Gap of an XYZ ferromagnet at its factorizing field on the cubic lattice

Spins ½ sit on the cubic lattice (each site has 6 neighbours). H sums a term h over the bonds: P + 3Q, where P projects on 3|↑↑⟩ − 5|↓↓⟩ and Q on the singlet. Bound the least nonzero level Δ in the limit of large tori.

All bounds are rounded outwards (lower ones down, upper ones up). The percentage width comes from the printed bounds.

In Pauli matrices, h = 1 − (33/34)XX′ − (9/17)YY′ − (1/2)ZZ′ − (2/17)(Z + Z′). The two uniform products of |↑⟩ ± (√15/5)|↓⟩ have zero energy, and overlap by 1/4 per site.

Upper bounds. Call one ground state's spin 0 and the orthogonal spin 1. Then h gives 01 the energy 33/17 and 11 the energy 2/17, with amplitude −18/17 for 01 ↔ 10 and −√15/17 for 01 ↔ 11. Waves of a few flips become orthogonal to both ground states on large tori. One flip spread evenly over all sites costs 6 × 15/17 = 90/17. The normalized uniform waves of one flip and two on bonds have the matrix [[90/17,−6√5/17], [−6√5/17,332/17]], whose lowest level gives Δ ≤ 5.26. Bloch waves of all configurations within 1, 2 moves of one flip (4, 28 per cell, 0.05 s) give 5.26, 5.25, and 99.5% of the best one's weight is on single flips. Allowing up to 4 moves gains nothing in the first 3 digits.

Lower bounds come from H² ≥ γH. In H², products of disjoint bonds are ≥ 0, and adjacent ones obey {h,h′} ≥ −c(h + h′), with c set by the worse parity sector of three spins:
on ↓↑↑, ↑↓↑, ↑↑↓, ↓↓↓: h + h′ = [[60,−51,0,−15], [−51,102,−51,0], [0,−51,60,−15], [−15,0,−15,50]]/34, {h,h′} = [[459,−1530,1413,−570], [−1530,2601,−1530,765], [1413,−1530,459,−570], [−570,765,−570,625]]/578, c = 159/170
Also h ≤ h² ≤ 3h. So each bond is left with γ = 1 − 10 × 159/170 ≈ −8.4, which proves nothing.

Knabe's argument squares the star of bonds at each site, which counts each adjacent pair once and each h² twice. The star of 6 has gap ≥ 1.244. Then each bond is left with γ = 1.244 + 1.244 − 3 ≈ −0.51, which proves nothing.
The squares of bonds have gap ≥ 1.458 (a root of 289x³ − 4046x² + 13744x − 12336). Square each instead, correct the count of h², and pay c for the adjacent pairs left over. Then each bond is left with γ = 4 × 1.458 − 9 − 2 × 159/170 ≈ −5.0, which proves nothing.

A semidefinite program instead splits H² − γH, sharing out its nearby products and each P and Q among clusters so that every cluster's operator is ≥ 0:
clusters added | shapes so far | unknown weights | Δ ≥ | seconds
three connected sites | 2 | 4 | fails (≈ −6.7) | 0.01
a site with its neighbours and all their mutual bonds | 3 | 8 | 1.15 | 0.09
loops of 4 sites | 4 | 12 | 2.63 | 0.1
all connected sets of 4 | 10 | 48 | 2.78 | 0.2
all connected sets of 5 | 33 | 297 | 4.33 | 0.9
two loops with a common bond, up to 7 sites | 35 | 325 | 4.91 | 0.9
Without the products of disjoint bonds, the last row would give 1.15.

So 4.91 ≤ Δ ≤ 5.25, a width of 6.5% of the upper bound.